The ground-state spin of Cr₁₀Fe₂ as a tube of 3 stacked squares

Sites 1, 3…11 are Cr³⁺ (s = 3/2); sites 2, 12 are Fe³⁺ (s = 5/2). H = Σ J Sᵢ·Sⱼ over 20 bonds (model values, cm⁻¹):
J = 12 on 1–4, 2–6, 3–4, 5–6, 5–8, 6–7, 7–8, 8–12, 9–10, 10–11
J = 8 on 1–5, 3–7, 4–8, 5–9, 6–10, 7–11
J = −4 on 1–2, 2–3, 9–12, 11–12
Without diagonalizing, which total spin from 0 to 20 has the least energy E(S)? M is the total Sᶻ.

Bounds are rounded outwards (lower ones down, upper ones up). Differences and the percentage come from the printed bounds.

Lieb–Mattis fails on the loop 1–2–6–5–1, with its 3 antiferromagnetic bonds. A best collinear state turns 2, 4, 5, 7, 10, 12 down and frustrates 1–2, 2–3, 9–12, 11–12, for an energy −474 + 2×60 = −354 and |M| = 2.

S(A) sums the spins on the sites A, and a ⊗ b → c gives the sizes of two spins and of their sum. In a coupled state Sᵢ acts as gᵢS(A) (projection theorem), with g = 1 at first. Joining A to B adds the energy K times the product S(A)·S(B), where K = Σ J gᵢgⱼ over the bonds between them:
  Align S(1,3) to 3: g = 1/2.
  Align S(5,7,12) to 11/2: g = 3/11 for s = 3/2 and 5/11 for s = 5/2.
  Align S(9,11) to 3: g = 1/2.
  S(1,3) with S₄, 3 ⊗ 3/2 → 3/2: product (3.75 − 12 − 3.75)/2 = −6, K = 2×12×(1/2) = 12, energy −72; g scales by (12 − 6)/3.75 = 8/5 and −3/5.
  S(9,11) with S₁₀, 3 ⊗ 3/2 → 3/2: product (3.75 − 12 − 3.75)/2 = −6, K = 2×12×(1/2) = 12, energy −72; g scales by (12 − 6)/3.75 = 8/5 and −3/5.
  S(5,7,12) with S₈, 11/2 ⊗ 3/2 → 4: product (20 − 35.75 − 3.75)/2 = −9.75, K = 2×12×(3/11) + 12×(5/11) = 12, energy −117; g scales by (35.75 − 9.75)/20 = 13/10 and −3/10.
  S₆ with S(9,10,11), 3/2 ⊗ 3/2 → 3: product (12 − 3.75 − 3.75)/2 = 2.25, K = 8×(−3/5) = −4.8, energy −10.8; g scales by 1/2 and 1/2.
  S(1,3,4) with S(5,7,8,12), 3/2 ⊗ 4 → 5/2: product (8.75 − 3.75 − 20)/2 = −7.5, K = 2×8×(39/110)×(4/5) + 8×(−3/5)×(−3/10) = 1644/275, energy −2466/55; g scales by (3.75 − 7.5)/8.75 = −3/7 and 10/7.
  S(1,3,4,5,7,8,12) with S₂, 5/2 ⊗ 5/2 → 5: product (30 − 8.75 − 8.75)/2 = 6.25, K = −2×4×(−12/35) = 96/35, energy 120/7; g scales by 1/2 and 1/2.
  S(1…5,7,8,12) with S(6,9,10,11), 5 ⊗ 3 → 2: product (6 − 30 − 12)/2 = −18, K = 12×(1/2)×(1/2) + 2×12×(39/154)×(1/2) + 2×8×(39/154)×(2/5) − 2×4×(2/5)×(65/154) = 347/55, energy −6246/55.
So min E ≤ −2×72 − 117 − 10.8 − 2466/55 + 120/7 − 6246/55 = −14457/35, with S = 2. A matrix-product state certifies E(0) ≤ −451.79. Any sector with a lower bound above that is out.

Split H − 44M into solvable pieces, whose minima add up to a lower bound. M′ is a piece's own M:
  −4 S₁·S₂ is least at 3/2 ⊗ 5/2 → 4: 4×(−3.75) = −15; likewise S₂·S₃, S₉·S₁₂ and S₁₁·S₁₂
  9 S₁·S₄ − 18M′ is least at 3/2 ⊗ 3/2 → 1: 9×(−2.75) − 18×1 = −42.75; likewise S₃·S₄, S₉·S₁₀ and S₁₀·S₁₁
  8 S₁·S₅ − 18M′ is least at 3/2 ⊗ 3/2 → 2: 8×(−0.75) − 18×2 = −42; likewise S₃·S₇, S₅·S₉ and S₇·S₁₁
  12 S₂·S₆ − 36M′ is least at 5/2 ⊗ 3/2 → 2: 12×(−3.25) − 36×2 = −111; likewise S₈·S₁₂
  3 S₄·S(1,3) − 8M′ is least at 3/2 ⊗ 3 → 5/2: 3×(−3.5) − 8×(5/2) = −30.5; likewise S₁₀·S(9,11)
  8 S₆·S(5,7,10) is least at 3/2 ⊗ 9/2 → 3: 8×(−8.25) = −66; likewise S₈·S(4,5,7)
  4 S(5,7)·S(6,8) − 8M′ is least at 3 ⊗ 3 → 1: 4×(−11) − 8×1 = −52
Bonds in several pieces get their full J: 9 + 3 = 12 on 1–4; 8 + 4 = 12 on 5–6 (and bonds equivalent by symmetry). The pieces' fields total 2×18 + 8 = 44 on 1, 3, 4, 5, 7, 9, 10, 11; 36 on 2, 12; 36 + 8 = 44 on 6, 8. The field missing on single spins costs at most 2×8×(5/2) = 40. The sum is −4×15 − 4×42.75 − 4×42 − 2×111 − 2×30.5 − 2×66 − 52 − 40 = −906, so at M = S, E(S) ≥ −906 + 44S. That reaches −451.79 at S ≈ 10.32, and excludes S ≥ 11.

A moment bound minimizes ⟨H⟩ requiring only ⟨O†O⟩ ≥ 0 for spin polynomials O of a given degree (at degree 3, scalars and vectors on connected sites), and that S² acts as S(S+1) in the moments used. Optimality adds two facts about a sector's lowest state: ⟨[H, Sᵢ·Sⱼ×Sₖ]⟩ = 0, and ⟨[O, [H, O]]⟩ ≥ 0 for O = Σ c Sᵢ·Sⱼ. Certified bounds on E(S) (costs are for S = 0), with a dash where one wasn't run:
S | multiplets | degree 1 (24 moments, <0.1 s) ≥ | degree 2 (651, 0.9 s) ≥ | + optimality (651, 2 s) ≥ | + degree 3 (3897, 25 s) ≥ | trial ≤
0 | 87,254 | −623.80 | −456.13 | −455.34 | −452.51 | −451.79
1 | 249,316 | −623.13 | −456.53 | −455.49 | −452.33 | −450.55
2 | 376,836 | −621.57 | −456.27 | −455.01 | −451.41 | −447.89
3 | 455,266 | −619.20 | −455.37 | −453.82 | −449.67 | –
4 | 480,174 | −615.97 | −453.45 | −451.62 | – | –
5 | 457,040 | −611.81 | −450.08 | – | – | –
6 | 398,616 | −606.61 | −444.37 | – | – | –
7 | 320,936 | −600.23 | −434.68 | – | – | –
8 | 239,296 | −592.00 | −418.91 | – | – | –
9 | 165,320 | −578.27 | −396.15 | – | – | –
10 | 105,664 | −558.05 | −366.66 | – | – | –
The spins not listed are already excluded.

Degree 1 removes none; degree 2 removes S = 5 to 10; optimality removes S = 4; degree 3 removes S = 2 and 3. E(0) is enclosed to 0.72 cm⁻¹ (0.16% of 451.79). The bounds don't decide between S = 0 and 1. The trial energy for S = 1 is 1.24 cm⁻¹ above that for 0, and E(1) is enclosed to 1.78. The collinear 2 is ruled out.

Uncertified, symmetrized ⟨Sᵢ·Sⱼ⟩ at S = 0 in the last relaxation (trial state in brackets), for one bond of each symmetry class: 1.34 (1.31) on 1–2, −2.87 (−2.87) on 1–4, −2.03 (−2.03) on 1–5, −3.82 (−3.81) on 2–6, −2.22 (−2.22) on 4–8, −2.11 (−2.11) on 5–6.